Three-photon Rabi model with a Kerr term: lowest level of a sector

A doublet (σz = ±1, σ₊ = σ₋† = |↑⟩⟨↓|) couples to an untruncated oscillator a. In units of a's quantum,
H = a†a + 0.25σz + 0.2a†²a² + 0.2(a³ + a†³)(σ₊ + σ₋).
Enclose the lowest energy E among the states that H connects to |0,↓⟩ (no quanta).

Bounds are rounded outwards (lower ones down, upper ones up). Gaps, misses and percentage errors come from the printed numbers.

a³σ₊ annihilates |0,↓⟩, and a†³σ₊ and a†³σ₋ alternately generate |0,↓⟩, |3,↑⟩, |6,↓⟩, |9,↑⟩, |12,↓⟩, …. In this chain d(n) = ⟨n|H|n⟩ and β(n) = ⟨n−1|H|n⟩², counting sites from 0.
|6j,↓⟩: d(2j) = 6j − 0.25 + 0.2(6j)(6j−1) = 7.2j² + 4.8j − 0.25, β(2j) = 0.04(6j)(6j−1)(6j−2).
|6j+3,↑⟩: d(2j+1) = (6j+3) + 0.25 + 0.2(6j+3)(6j+2) = 7.2j² + 12j + 4.45, β(2j+1) = 0.04(6j+3)(6j+2)(6j+1).
Thus d = −0.25, 4.45, 11.75, 23.65, 38.15, 57.25, 78.95, 105.25, … and β = 0, 0.24, 4.8, 20.16, 52.8, 109.2, 195.84, 319.2, ….

For any weight q > 0, a link can lower the energy by at most qψ(n)² + (β/q)ψ(n−1)², by a completed square. So H ≥ diag R, with R(n) = d(n) − q(n) − β(n+1)/q(n+1) and q(0) = 0. The weights q(2j) = 0.2(6j)(6j−1) and q(2j+1) = 0.2(6j+3)(6j+2) give
R(2j) = 7.2j² + 4.8j − 0.25 − 0.2(6j)(6j−1) − 0.2(6j+1) = 4.8j − 0.45,
R(2j+1) = 7.2j² + 12j + 4.45 − 0.2(6j+3)(6j+2) − 0.2(6j+4) = 4.8j + 2.45.
So R = −0.45, 2.45, 4.35, 7.25, 9.15, … and E ≥ R(0) = −0.45.

Now keep sites 0 to 3 exact. Beyond site 3, R(n) ≥ R(4) = 9.15 ≥ x = −0.3056, so there the pivots of H − x, eliminated inwards by p(n) = d(n) − x − β(n+1)/p(n+1), are at least q(n). From q(4) = 26.4, rounding down:
p(3): 23.9556 − 52.8/26.4 → 21.9556
p(2): 12.0556 − 20.16/21.9556 → 11.1373
p(1): 4.7556 − 4.8/11.1373 → 4.3246
p(0): 0.0556 − 0.24/4.3246 → 0.0001
All are positive, so E ≥ −0.3056. The state ψ = (200, −23, 4, −1) has Σψ² = 40546 and Σdψ² = −10000 + 2354.05 + 188 + 23.65 = −7434.3, and the links subtract 2(4600√0.24 + 92√4.8 + 4√20.16) ≥ 4946.1, so ⟨H⟩ ≤ (−7434.3 − 4946.1)/40546 ≤ −0.3053.

The coupling lowers the level by S = d(0) − E ≈ 0.0555. Each row is a separate certificate, whose pivots keep more digits than the worked ones.
last site kept | lower (pivots) | upper (chain cut there) | gap/S | time
1 | −0.311 | −0.300 | 0.20 | 5 ms
2 | −0.30575 | −0.30508 | 0.012 | 7 ms
3 | −0.305498 | −0.305460 | 6.8e-4 | 5 ms
4 | −0.3054871 | −0.3054851 | 3.6e-5 | 5 ms
5 | −0.305486587 | −0.305486500 | 1.6e-6 | 5 ms

The bound −0.45 misses by 260% of S, of which 27% is ⟨R⟩ − R(0) and 73% the dropped squares. Uncertified, ⟨a†a⟩ ≈ 0.0411 and ⟨σz⟩ ≈ −0.975.

Second-order perturbation theory about site 0 gives −0.25 − 0.24/4.7 ≈ −0.30106, which is too high by 8.0% of S. Fourth order adds (0.24/4.7²)(0.24/4.7 − 4.8/12) ≈ −0.00379, and the sum, −0.30485, is too high by 1.1% of S. Without the odd links (rotating-wave approximation) the lowest level is the unpaired |0,↓⟩, at −0.25, which is too high by 100% of S.

With the couplings scaled by λ, new round weights, and the miss and S taken from each row's upper bound:
λ | bound from the least R | E | its miss/S
0.25 | −0.26250 | [−0.25321, −0.25320] | 291%
0.5 | −0.3000 | [−0.2631, −0.2630] | 285%
1.5 | −0.700 | [−0.394, −0.393] | 215%
2 | −1.050 | [−0.625, −0.624] | 114%
3 | −12.76 | [−11.07, −11.06] | 16%